Raising a 2-RDM bound without knowing the answer: 10 electrons in 8 orbitals of the singlet [N]C#N with its C–N3 bond stretched to 1.40 Å

The singlet CN₂ (SMILES [N]C#N, with its heavy atoms numbered from the left), with its C–N3 bond stretched from 1.21 to 1.40 Å. It lies along z. Bond lengths in Å: N1–C 1.21. We keep 10 electrons in 8 localized RHF/6-31G orbitals, and freeze the other 10. Filled in the mean field: 1 = σ(C–N3), 2 = s(N3), 3 = sp(N1), 4 = πy(N1–C), 5 = px(N3). Empty: 6 = py(N3), 7 = πy*(N1–C), 8 = σ*(C–N3).

H = Σ h_pq E_pq + ½ Σ (pq|rs)(E_pq E_rs − δ_qr E_ps), where E_pq = a_p†a_q + b_p†b_q, and a and b annihilate up and down electrons. Our bounds are for this finite model, defined by these rounded integrals, with h_pq = h_qp, (pq|rs) = (qp|rs) = (rs|pq) and all others zero. Repulsion integrals under 15 were replaced by their mean field. All energies are in millihartree.
h11 = −5061, h22 = −4543, h33 = −3430, h44 = −3769, h55 = −4331, h66 = −4345, h77 = −3364, h88 = −4076, h12 = −302, h13 = 18, h18 = 316, h23 = −15, h28 = 148, h38 = 83, h46 = −266, h47 = 179, h67 = 105
(11|11) = 750, (11|22) = 480, (11|33) = 236, (11|44) = 427, (11|55) = 544, (11|66) = 551, (11|77) = 370, (11|88) = 699, (22|22) = 758, (22|33) = 164, (22|44) = 278, (22|55) = 619, (22|66) = 647, (22|77) = 223, (22|88) = 534, (33|33) = 772, (33|44) = 400, (33|55) = 191, (33|66) = 198, (33|77) = 565, (33|88) = 238, (44|44) = 466, (44|55) = 312, (44|66) = 334, (44|77) = 484, (44|88) = 419, (55|55) = 632, (55|66) = 590, (55|77) = 260, (55|88) = 559, (66|66) = 680, (66|77) = 275, (66|88) = 578, (77|77) = 590, (77|88) = 365, (88|88) = 703
(12|12) = 19, (14|14) = 35, (15|15) = 48, (16|16) = 31, (17|17) = 24, (18|18) = 175, (25|25) = 103, (26|26) = 113, (28|28) = 51, (34|34) = 28, (37|37) = 78, (46|46) = 59, (47|47) = 140, (48|48) = 21, (56|56) = 30, (58|58) = 29, (68|68) = 36, (78|78) = 19
(11|12) = 29, (11|18) = −21, (11|28) = −71, (11|38) = −20, (11|46) = 39, (11|47) = −121, (11|67) = 31, (22|18) = −144, (22|28) = 62, (22|38) = −20, (22|46) = 115, (22|47) = −53, (33|18) = 40, (33|28) = −20, (33|38) = 38, (33|46) = −67, (33|47) = 165, (33|67) = −32, (44|18) = 67, (44|28) = −40, (44|46) = −55, (44|47) = −18, (44|67) = 17, (55|12) = 31, (55|18) = −124, (55|38) = −20, (55|46) = 89, (55|47) = −63, (66|12) = 30, (66|18) = −134, (66|38) = −20, (66|46) = 108, (66|47) = −66, (66|67) = 15, (77|18) = 78, (77|28) = −37, (77|38) = 18, (77|46) = −77, (77|47) = 75, (88|12) = 20, (88|18) = −44, (88|28) = −50, (88|38) = −20, (88|46) = 43, (88|47) = −112, (88|67) = 34
(12|18) = −29, (12|28) = −23, (14|17) = −27, (14|26) = 23, (14|48) = 19, (14|68) = −23, (14|78) = −22, (15|25) = 39, (15|58) = −24, (16|26) = 34, (16|68) = −28, (17|48) = −18, (17|78) = 20, (18|28) = −15, (18|46) = −71, (18|47) = −31, (18|67) = 16, (24|26) = 30, (25|58) = −23, (26|68) = −29, (28|47) = 15, (34|37) = 44, (38|47) = 15, (47|67) = −38, (48|78) = −18

We want a good lower bound on the energy E of the lowest singlet, and will compare with a trial state only at the end. The variational 2-RDM (two-electron reduced density matrix) lower bound, or bootstrap, is a semidefinite program. Its unknowns are the one- and two-body moments (expectation values), and it minimizes ⟨H⟩ under conditions that the true state meets. The moments that it finds, the minimizer, need not be those of any state. They can be taken real, and averaged over spin rotations and the changes of orbitals' signs that leave H unchanged. We start with the sum rules ⟨N⟩ = 10, ⟨E_pq N⟩ = 10⟨E_pq⟩ and ⟨S²⟩ = 0, and with ⟨O†O⟩ ≥ 0 for every O that removes two electrons (the P condition), adds two (Q) or moves one (G). At each step we try further conditions, going on to larger ones, up to a limit, if none gains much. We shortlist them by their results, and from that list keep the cheapest that gains at least two thirds as much as the best.

For orbital 1, say, α1 = a1†a1, β1 = b1†b1, α1′ = 1 − α1, n1 = E11, m1 = 2 − n1, S1 is its spin, and z1, s1 and d1 project on zero, single and double occupation. Numbers are computed in floating point unless they are called proved. Proved bounds are rounded outwards. Unproved energies and gains can be off by 1 in their last digit, as we round them so that they add up. Working uses the printed numbers, an expectation value given without working uses the unrounded moments, and a 0 may be a small number rounded.

Step 1. P, Q and G give −24865.491. We show a few of the moments, rounded, in units of 10⁻⁴.
moment | meaning | minimizer
m5 | holes in px(N3) | 5529
n6 | electrons in py(N3) | 5260
n7 | electrons in πy*(N1–C) | 2857
m5n6 | holes in px(N3) times electrons in py(N3) | 5393
m5n7 | holes in px(N3) times electrons in πy*(N1–C) | 2690
m4n7 | holes in πy(N1–C) times electrons in πy*(N1–C) | 2384
S5·S6 | spin correlation of px(N3) and py(N3) | −1841
S5·S7 | spin correlation of px(N3) and πy*(N1–C) | −986
S4·S5 | spin correlation of πy(N1–C) and px(N3) | −641
E76 | an electron from py(N3) to πy*(N1–C) | −2876
E74² | a pair from πy(N1–C) to πy*(N1–C) | −2463
E64 | an electron from πy(N1–C) to py(N3) | 2189

Erdahl's T1 condition is ⟨O†O + OO†⟩ ≥ 0 for any sum O of products of three annihilators. The three-body terms cancel. T2 is like T1, but for products of a creator followed by two annihilators. The negative eigenvalues of the whole T1 matrix, over spin orbitals, add up to −4502 in those units, with most weight on products of the orbitals 148 (11%), 467 (7%), 158 (5%) and 347 (5%). Those of T2 add up to −22360, led by 7†48 (3%), 6†18 (3%), 7†47 (2%) and 4†56 (2%).

To find the numbered tests, we scan thousands of simple inequalities at the minimizer, and pick a few that it breaks, favouring short ones with a large estimated gain.

(1) The spin of πy(N1–C) can couple to σ*(C–N3) only while that holds one electron, and S4·S8 is −¾ in a singlet and ¼ in a triplet. So S4·S8 ≤ ¼ s8.
⟨¼ s8 − S4·S8⟩ = ¼(111) − 67 ≈ −39, which is impossible.

(2) An odd number of electrons in σ(C–N3), πy(N1–C) and σ*(C–N3) leaves a net spin. With Y = m1 + m4 − n8 − 1 and T = S1 − S4 + S8, Y + 2Tz is odd, so its square is at least 1, and averaging over rotations gives 3Y² + 4T² ≥ 3.
⟨Y²⟩ = ⟨1 − m1 − m4 + 3 n8 + 2 z1 + 2 z4 + 2 d8 + 2 m1m4 − 2 m1n8 − 2 m4n8⟩ = 10000 − 379 − 2004 + 3(410) + 2(126) + 2(351) + 2(149) + 2(253) − 2(631) − 2(491) = 8361
⟨T²⟩ = ⟨¾ s1 + ¾ s4 + ¾ s8 − 2 S1·S4 + 2 S1·S8 − 2 S4·S8⟩ = ¾(126) + ¾(1302) + ¾(111) − 2(−57) + 2(−72) − 2(67) ≈ 990
⟨3Y² + 4T² − 3⟩ = 3(8361) + 4(990) − 30000 = −957, which is impossible.

Braces limit O to some orbitals. Three sets in braces give the orbitals for each of O's three factors. Doublet or quartet limits O to that spin. We can ask that a few orbitals have a positive reduced density matrix, with only the electron numbers and spins that the other orbitals can complete. Its higher moments are new unknowns, shared with any other condition on those orbitals.
A condition's cost is its number of Lagrange multipliers: one for an equation or inequality, and r(r + 1)/2 for each spin block with r rows, which makes 6304 for P, Q and G. Its least eigenvalue is that of its matrix at the current minimizer, in the moments' units, with a row for each distinct product of operators. Its gain is the rise in the bound when we add it and solve again. A density matrix has a row for each allowed state. Higher moments are chosen to make the least eigenvalue as large as possible, even where kept conditions share them.
To search for good orbitals for a type of condition, we estimate the gains of many choices, solve with up to three of the most promising, and list the best. Other candidates may just take the orbitals of a numbered test. In all we solve with 13 conditions, and list 8.
condition | cost | least eigenvalue | gain
(2) alone | 1 | – | 0.340
(1) alone | 1 | – | 0.295
density matrix of {4,8} | 15 | −19 | 0.295
T1 on {3,4,7} | 37 | −93 | 1.897
quartet T2 on {4,5,6,7} | 300 | −180 | 2.457
doublet T2 on {4,6,7}†{1,8}{1,3,8} | 300 | −83 | 2.185
T2 on {4,6,7} | 423 | −169 | 1.800
T2 on {1,4,6,7}†{8}{1,2,3,7} | 664 | −96 | 1.835
We keep T1 on {3,4,7}, and the bound rises to −24863.594.

Step 2. From here on we mostly pick moments that have changed a lot, or that a test below depends on.
moment | meaning | last minimizer | minimizer
n8 | electrons in σ*(C–N3) | 410 | 404
m1m4 | holes in σ(C–N3) times holes in πy(N1–C) | 253 | 237
S1·S7 | spin correlation of σ(C–N3) and πy*(N1–C) | −3 | 3
S4·S6 | spin correlation of πy(N1–C) and py(N3) | −563 | −458
E74² | a pair from πy(N1–C) to πy*(N1–C) | −2463 | −2558

The negative eigenvalues of T1 add up to −4529, led by 148 (11%), 467 (8%), 158 (5%) and 147 (4%). Those of T2 add up to −24071, led by 7†48 (3%), 6†18 (3%), 7†18 (2%) and 7†47 (2%).

(3) This tests the spins and occupations of σ(C–N3), πy(N1–C) and σ*(C–N3) with the T1 operators u = a1a4b8 and v = a1b4a8, writing (u,v) for ⟨u†v + vu†⟩.
(u,u) = ⟨α1α4β8 + α1′α4′β8′⟩ = ⟨½ n8 + ¼ m1m4 − ¼ m1n8 − ¼ m4n8 + ⅓ S1·S4 − ⅓ S1·S8 − ⅓ S4·S8⟩ = ½(404) + ¼(237) − ¼(622) − ¼(477) + ⅓(−53) − ⅓(−70) − ⅓(66) ≈ −29.8, which is already impossible
(v,v) = ⟨α1β4α8 + α1′β4′α8′⟩ = ⟨½ n8 + ¼ m1m4 − ¼ m1n8 − ¼ m4n8 − ⅓ S1·S4 + ⅓ S1·S8 − ⅓ S4·S8⟩ = ½(404) + ¼(237) − ¼(622) − ¼(477) − ⅓(−53) + ⅓(−70) − ⅓(66) ≈ −41, which is already impossible
(u,v) = ⟨−a4†b8†b4a8⟩ = ⟨⅔ S4·S8⟩ = ⅔(66) = 44
For O = u − v, (O,O) = −29.8 + (−41) − 2(44) ≈ −159, which is impossible.

(4) This tests the amplitude for moving two electrons from σ(C–N3) and py(N3) to πy*(N1–C) and σ*(C–N3) with the T2 operators u = E78a1, v = E71a8 and w = E68a8.
(u,u) = ⟨n8 + ½ m1n7 − ½ m1n8 − ½ n7n8 − 2 S7·S8⟩ = 404 + ½(395) − ½(622) − ½(619) − 2(11) = −41, which is already impossible
(v,v) = ⟨n8 + ½ m1n7 − ½ m1n8 − ½ n7n8 − 2 S1·S7⟩ = 404 + ½(395) − ½(622) − ½(619) − 2(3) = −25, which is already impossible
(w,w) = ⟨½ n6 + d8 − ½ n6n8⟩ = ½(5031) + 145 − ½(495) = 2413
(u,v) = ⟨−½ n8 − ¼ m1n7 + ¼ m1n8 + ¼ n7n8 + S1·S7 − S1·S8 + S7·S8⟩ = −½(404) − ¼(395) + ¼(622) + ¼(619) + 3 − (−70) + 11 = 93.5
(u,w) = ⟨−½ E71E86 − ½ E81E76⟩ = −½(374) − ½(388) = −381
(v,w) = ⟨½ E71E86⟩ = ½(374) = 187
For O = 5u − 3v + w, (O,O) = 25(−41) + 9(−25) + 2413 − 30(93.5) + 10(−381) − 6(187) = −6574, which is impossible.

(5) W = S1·S8 − S4·S8 vanishes unless σ*(C–N3) has an unpaired electron. If only orbital 1 has one too, W ≥ −¾, and if only 4 has, W ≥ −¼. If both have, W is 0 in the quartet and ±½√3 in the doublets. So, rounding down, W ≥ −⅞ s8.
⟨⅞ s8 + S1·S8 − S4·S8⟩ = ⅞(113) + (−70) − 66 ≈ −37, which is impossible.

We solve with 15 conditions, and list 11.
condition | cost | least eigenvalue | gain
(4) alone | 1 | – | 0.633
(5) alone | 1 | – | 0.153
T1 on {1}{4}{8} | 4 | −80 | 0.584
(4) with any coefficients | 6 | −192 | 0.641
T2 on {4,8} | 39 | −31 | 0.103
quartet T2 on {4,6,7} | 45 | −154 | 1.576
density matrix of {1,4,8} | 105 | −5.1 | 0.716
quartet T2 on {4,5,6,7} | 300 | −172 | 2.303
doublet T2 on {4,6,7}†{1,8}{1,3,8} | 300 | −84 | 1.965
density matrices of {1,2,8}, {1,7,8} and {4,6,7} | 315 | −15 | 5.565
T2 on {1,4,6,7,8}†{4,6}{6,7} | 750 | −154 | 2.889
We keep the density matrices of {1,2,8}, {1,7,8} and {4,6,7}, and the bound rises to −24858.029.

Step 3. The unit is now 10⁻³.
moment | meaning | last minimizer | minimizer
S1·S4 | spin correlation of σ(C–N3) and πy(N1–C) | −5 | −7
S3·S5 | spin correlation of sp(N1) and px(N3) | −15 | −3
S3·S6 | spin correlation of sp(N1) and py(N3) | 3 | −10
S4·S8 | spin correlation of πy(N1–C) and σ*(C–N3) | 7 | 5
E76 | an electron from py(N3) to πy*(N1–C) | −278 | −287

The negative eigenvalues of T1 add up to −333, led by 148 (13%), 178 (6%), 248 (6%) and 128 (6%). Those of T2 add up to −1657, led by 6†18 (3%), 7†48 (3%), 6†48 (2%) and 8†48 (2%).

(6) An odd number of electrons in σ(C–N3), πy(N1–C) and σ*(C–N3) leaves a net spin. With Y = m1 + m4 − n8 − 1 and T = S1 + S4 + S8, Y + 2Tz is odd, so 3Y² + 4T² ≥ 3.
⟨Y²⟩ = ⟨1 − m1 − m4 + 3 n8 + 2 z1 + 2 z4 + 2 d8 + 2 m1m4 − 2 m1n8 − 2 m4n8⟩ = 1000 − 35 − 185 + 3(41) + 2(11) + 2(32) + 2(14) + 2(26) − 2(58) − 2(47) = 859
⟨T²⟩ = ⟨¾ s1 + ¾ s4 + ¾ s8 + 2 S1·S4 + 2 S1·S8 + 2 S4·S8⟩ = ¾(12) + ¾(121) + ¾(12) + 2(−7) + 2(−7) + 2(5) ≈ 91
⟨3Y² + 4T² − 3⟩ = 3(859) + 4(91) − 3000 = −59, which is impossible.

T2′ extends T2 by letting each of its two squares add its own single annihilators, on any of the same orbitals, to O.
We solve with 18 conditions, and list 11.
condition | cost | least eigenvalue | gain
(6) alone | 1 | – | 0.164
density matrix of {1,4,8} | 105 | −0.27 | 0.345
quartet T2 on {1,4,7,8} | 300 | −2.3 | 0.651
density matrices of {1,2,7}, {1,4,8}, {1,6,8} and {2,4,8} | 420 | −0.41 | 0.772
T2 on {1,6,8} | 423 | −4.3 | 0.210
T2 on {1,4,6,7,8}†{4,6}{6,7} | 750 | −8.0 | 0.831
T1 on {1,4,6,7,8} | 875 | −7.2 | 2.364
doublet T2 on {1,8}†{3,4,7}{1,4,6,8} | 1081 | −8.0 | 1.521
T1 on {1,2,7,8}{1,4,6,7,8}{2,4,6,7,8} | 2556 | −9.4 | 4.426
T2′ on {1,2,6,7,8}†{1,8}{2,4,8} | 2603 | −8.2 | 1.698
T1 on {1,2,4,6,7,8} | 2695 | −9.6 | 4.454
We keep T1 on {1,2,7,8}{1,4,6,7,8}{2,4,6,7,8}, and the bound rises to −24853.603.

Step 4. The unit is now 10⁻⁴.
moment | meaning | last minimizer | minimizer
m5 | holes in px(N3) | 5568 | 5827
m3m5 | holes in sp(N1) times holes in px(N3) | 50 | 302
m5n8 | holes in px(N3) times electrons in σ*(C–N3) | 227 | 319
S5·S8 | spin correlation of px(N3) and σ*(C–N3) | 21 | 46
E76 | an electron from py(N3) to πy*(N1–C) | −2869 | −2918

The negative eigenvalues of T1 add up to −1616, led by 158 (9%), 138 (7%), 458 (7%) and 178 (6%). Those of T2 add up to −10943, led by 6†18 (4%), 8†78 (2%), 8†48 (2%) and 8†68 (2%).

(7) This tests the amplitude for moving an electron from σ(C–N3) to s(N3) with the T1 operators u = a1b5a8, v = a2b5a8 and w = a1a5b8.
(u,u) = ⟨α1β5α8 + α1′β5′α8′⟩ = ⟨½ n8 + ¼ m1m5 − ¼ m1n8 − ¼ m5n8 − ⅓ S1·S5 + ⅓ S1·S8 − ⅓ S5·S8⟩ = −15, which is already impossible
(v,v) = ⟨α2β5α8 + α2′β5′α8′⟩ = ⟨½ n8 + ¼ m2m5 − ¼ m2n8 − ¼ m5n8 − ⅓ S2·S5 + ⅓ S2·S8 − ⅓ S5·S8⟩ = 48
(w,w) = ⟨α1α5β8 + α1′α5′β8′⟩ = ⟨½ n8 + ¼ m1m5 − ¼ m1n8 − ¼ m5n8 + ⅓ S1·S5 − ⅓ S1·S8 − ⅓ S5·S8⟩ = 47
(u,v) = ⟨−a2†a1β5′ + a2†a1α8⟩ = ⟨−⅓ E21m5 + ⅙ E21n8 + ⅙ E25E51 − ⅙ E81E28⟩ = 43
(u,w) = ⟨−a5†b8†b5a8⟩ = ⟨⅔ S5·S8⟩ = 31
(v,w) = 0
For O = 4u − 2v − w, (O,O) = 16(−15) + 4(48) + 47 − 16(43) − 8(31) + 4(0) = −937, which is impossible.

Occupation probabilities are only the diagonal of a density matrix: each pattern of up and down electrons on the orbitals gets a nonnegative probability.
We solve with 19 conditions, and list 12. From a long list like this one we also drop some at random, but never the best of all.
condition | cost | least eigenvalue | gain
occupation probabilities of {1,5,8} | 36 | −0.95 | 0.032
T1 on {1,2,5,8} | 220 | −63 | 0.248
density matrix of {1,2,5,8} | 902 | −1.6 | 1.213
quartet T2 on {1,3,4,7,8} | 1275 | −25 | 0.737
T2 on {1,2,4,5,6,7}†{1,8}{1,2,7,8} | 3093 | −59 | 0.916
quartet T2 on {1,2,3,4,7,8} | 4095 | −38 | 1.898
T1 on {1,2,3,4,5,7,8} | 6958 | −67 | 1.305
quartet T2 on {1,4,5,6,7,8}†{1,4,5,6,7,8}{3,4,5,6,7,8} | 8001 | −81 | 2.211
T1 on {3,4,6,8}{3,4,5,7,8}{1,2,3,6,7,8} | 9051 | −69 | 1.674
T2 on {1,4,6,7,8} | 9150 | −55 | 1.023
quartet T2 on {1,2,3,4,6,7,8} | 10878 | −84 | 4.421
all of T1 | 15792 | −81 | 4.197
We keep quartet T2 on {1,2,3,4,6,7,8}, and the bound rises to −24849.182.

Step 5.
moment | meaning | last minimizer | minimizer
S1·S5 | spin correlation of σ(C–N3) and px(N3) | 31 | −26
S5·S6 | spin correlation of px(N3) and py(N3) | −2175 | −2013
S5·S8 | spin correlation of px(N3) and σ*(C–N3) | 46 | −17
E21 | an electron from σ(C–N3) to s(N3) | 99 | 104
E62² | a pair from s(N3) to py(N3) | −1158 | −1261

The negative eigenvalues of T1 add up to −470, led by 347 (9%), 477 (8%), 447 (8%) and 128 (6%). Those of T2 add up to −2572, led by 4†56 (5%), 5†18 (4%), 7†47 (2%) and 6†47 (2%).

We solve with 5 conditions, and list 4.
condition | cost | least eigenvalue | gain
occupation probabilities of {1,5,8} | 36 | −0.21 | 0.003
density matrices of {3,4,6,7} and {4,5,6,7} | 1804 | −2.2 | 3.458
doublet T2 on {1,2,4,6,7,8}†{4,7,8}{1,4,6,7,8} | 8001 | −20 | 0.104
all of T1 | 15792 | −40 | 2.350
We keep the density matrices of {3,4,6,7} and {4,5,6,7}, and the bound rises to −24845.724.

We stop here, at our limit of five steps.

How much is still missing? The bound has risen by 19.767, while the sum of T2's negative eigenvalues, in units of 10⁻³, has gone from −2236 to −148. But that sum can't see what T2 itself misses, so a small one doesn't mean a small gap. To know, we need an upper bound.
A configuration lists the number of electrons in each orbital. The upper bound comes from a trial state, here the lowest singlet eigenvector, at −24835.127. Its main configurations, with their weights rounded down, are 22221100 61.6%, 22221010 18.0%, 22211110 12.2%, 22211020 2.4%, 22211200 1.6%, 22201120 1.4%. So the gap was 30.364 and is now 10.597, with 65% of it closed.

These five additions cost 15590. Leaving out each addition in turn would lose 0.000, 0.024, 0.676, 3.895 and 3.458. So T1 on {3,4,7} could now be dropped. For comparison, P, Q and G would leave 16.134 with all of T1 at a cost of 15792, or 2.712 with all of T2′ at a cost of 164856.

For the conditions that we kept, the Lagrange multipliers write H as a constant plus terms with nonnegative expectation values (a sum-of-squares certificate, too long to print). Rounding them and the trial state, checking in exact arithmetic and rounding the result outwards proves −24845.725 ≤ E ≤ −24835.127.
Evaluating the certificate in the trial state shows where the remaining gap is, rounded so as to add up: 0.347 in P, 0.917 in Q, 3.045 in G, 0.189 in the density matrices of {1,2,8}, {1,7,8} and {4,6,7}, 1.065 in T1 on {1,2,7,8}{1,4,6,7,8}{2,4,6,7,8}, 3.444 in quartet T2 on {1,2,3,4,6,7,8} and 1.590 in the density matrices of {3,4,6,7} and {4,5,6,7}. The other condition has under 0.001.